Second-order bounds on the dipole moment μ_y of phenalenone

Phenalenone, C₁₃H₈O, has the SMILES O=C1C=Cc2cccc3cccc1c23, whose order numbers its heavy atoms. It is held planar, with these (y, z) in Å: O1 (−0.09, 3.64), C2 (0.35, 2.49), C3 (1.79, 2.21), C4 (2.28, 0.94), C5 (1.41, −0.22), C6 (1.91, −1.51), C7 (1.04, −2.63), C8 (−0.33, −2.45), C9 (−0.89, −1.14), C10 (−2.29, −0.92), C11 (−2.80, 0.37), C12 (−1.93, 1.48), C13 (−0.55, 1.30), C14 (−0.01, −0.02). Hydrogens lie on the outer bisectors, with C–H = 1.09 Å. Ĥ is the Coulomb Hamiltonian of 8 of its 14 valence π electrons (86 electrons in all are frozen) in 8 orbitals: π₄² π₅² π₆² π₇² of Hartree–Fock (RHF) in 6-31G, and the lowest 4 of the 7 virtual π combinations closest to the STO-3G space. Its rounded integrals define a finite-basis problem, not the continuum one. Energies are in Eh, with totals counted from E(RHF) = −571.614 Eh. The Fock levels are π₄ −0.422 (21% on C8), π₅ −0.360 (21% on C3), π₆ −0.337 (21% on C9), π₇ −0.293, π₈ 0.087, π₉ 0.195 (24% on C14), π₁₀ 0.222 (20% on C10) and π₁₁ 0.236. Percentages are uncertified weights of orbitals on atoms and, below, of vectors in excitations i → a of the RHF determinant (only the largest are listed).

ψ is the lowest of 1764 ¹A′ states (in Cs), and A is the dipole moment μ_y, Σqy over all charges q, about the centre of nuclear charge (in D). Operators are projected on these states. Enclose ⟨A⟩ in ψ with a width quadratic in the error of the trial states φ: configuration interaction truncated by excitation rank. A sharp floor under the second level may be used. Bounds are rounded outwards. Widths are taken from the printed bounds; other table entries, intermediate steps and diagnostics use unrounded values.

As exceptions, shares of the width and ratios quoted in the text come from the printed numbers. The bound s on the sine of φ's angle to ψ is rounded up.

The one-electron matrix of A has the rounded eigenvalues −9.19, −6.83, −3.82, −0.84, 0.65, 2.25, 7.96, 9.3, and the frozen electrons add 1.66. Filling the unrounded ones from either end with 4 pairs gives A₋ = −39.8 ≤ A ≤ A₊ = 42. The second ¹A′ level (69% π₇ → π₈), rounded down, is β = 0.184. A verified Cholesky factorization of Ĥ − β plus a rank-one term proves that only ψ lies below it (this step needs the whole matrix, and is not timed below). Let E and a be the means in φ, r = (Ĥ − E)φ, σ = ‖r‖ and f = (A − a)φ. By Temple and Eckart, the sine of φ's angle to ψ is at most s = σ/√(σ² + (β − E)²).

For x ⊥ φ, subtracting [Ĥ, |x⟩⟨φ| − |φ⟩⟨x|] from A leaves ⟨A⟩ unchanged since ψ is an eigenstate (the hypervirial theorem). In φ, the mean becomes a′ = a − 2⟨r, x⟩ and the spread ρ = ‖f − Kx‖, where K is Ĥ − E projected off φ. Splitting ψ along and across φ then puts ⟨A⟩ between a′ ∓ 2sρ + s²(A∓ − a′ ∓ 2σ‖x‖), and solving Kx ≈ f removes the term linear in s.

CISDTQ5 has E = −0.0544 and σ = 0.009633, so s = 0.009633/√(0.009633² + 0.2384²) ≈ 0.0404. It has a = 0.650, ‖f‖ = 8.405 and ⟨r, f⟩ = 1.82×10⁻⁵. On f, K has mean 0.39680 and root mean square 0.40444, so the best multiple is x = (0.39680/0.40444²) f = 2.43 f, with ρ = 8.405×√(1 − (0.39680/0.40444)²) ≈ 1.63. With x minimizing ρ among m vectors f, Kf, …:
m | ms | ρ | ‖x‖ | a′ | 2sρ | lower | upper
0 | – | 8.41 | 0 | 0.650 | 0.679 | −0.1 | 1.4
1 | 11 | 1.63 | 20.4 | 0.649 | 0.131 | 0.45 | 0.85
2 | 20 | 0.901 | 21.5 | 0.650 | 0.0728 | 0.51 | 0.80
4 | 33 | 0.303 | 22.2 | 0.650 | 0.0245 | 0.55 | 0.75
8 | 49 | 0.0305 | 22.4 | 0.650 | 0.00247 | 0.58 | 0.73
16 | 68 | 0.000226 | 22.4 | 0.650 | 1.83×10⁻⁵ | 0.58 | 0.72

At m = 8 the bounds are 0.650 − 0.00247 − 0.00163×(40.45 + 0.43) and 0.650 + 0.00247 + 0.00163×(41.35 + 0.43). The two terms in ρ are then 3.3% of the width, against 91% at m = 0. The last x is 27% π₆ → π₈, 18% π₇ → π₉ and 9.8% π₇ → π₈, and its largest contributions to a′ − a are 4.5×10⁻⁵ (π₅² π₆² π₇² → π₈² π₉² π₁₀²), 4.5×10⁻⁵ (π₄ π₅² π₆² π₇ → π₈ π₉² π₁₀² π₁₁) and 4.4×10⁻⁵ (π₄ π₅² π₆ π₇² → π₈² π₉ π₁₀² π₁₁).

Diagonalization gives 0.6498, from which these errors are counted. Each row uses the first m within 15% of its best width, and the last column divides its width by 0.126, the distance from RHF's 0.524 to the uncertified true 0.650 (A₋ or A₊ marks a bound no better than that):
φ | dimension | σ | s | error of a | of the last a′ | width at m = 0 | m used | lower | upper | relative width
RHF | 1 | 0.193 | 0.724 | −0.13 | 0.039 | 73 | 2 | −29 | 31 | 480
CISD | 153 | 0.0622 | 0.256 | −0.021 | −0.00049 | 15 | 4 | −2.5 | 3.8 | 50
CISDT | 569 | 0.0585 | 0.241 | −0.013 | −0.0013 | 14 | 4 | −2.1 | 3.5 | 44
CISDTQ | 1195 | 0.0109 | 0.0458 | −0.00066 | −1.8×10⁻⁵ | 1.9 | 8 | 0.56 | 0.75 | 1.5
CISDTQ5 | 1611 | 0.00963 | 0.0404 | −0.00031 | −2.4×10⁻⁵ | 1.5 | 8 | 0.58 | 0.73 | 1.2
CISDTQ56 | 1747 | 0.000849 | 0.00357 | −4.0×10⁻⁶ | <10⁻⁸ | 0.14 | 16 | 0.6493 | 0.6504 | 0.0087

From CISD to CISDTQ56, s falls 72-fold, the plain width 110-fold and the corrected one 5700-fold. The RHF value, 0.52403, is first excluded by CISDTQ, and CISDTQ56 proves that correlation in this space raises ⟨A⟩ by 0.1252 to 0.1264 D. ⟨A⟩ is positive, as CISDTQ is the first to prove. Of the uncertified shift, 0.126, changes of occupation (chiefly π₅ −0.036, π₆ −0.043, π₇ −0.068, π₈ +0.071 and π₉ +0.042) supply 0.024. The other 0.102 is off-diagonal, A_pq times the density matrix, with its largest terms from π₇–π₈ (2×1.65×0.0207 ≈ 0.068), π₇–π₁₁ (2×1.30×0.0234 ≈ 0.061) and π₄–π₈ (2×1.01×(−0.0265) ≈ −0.054).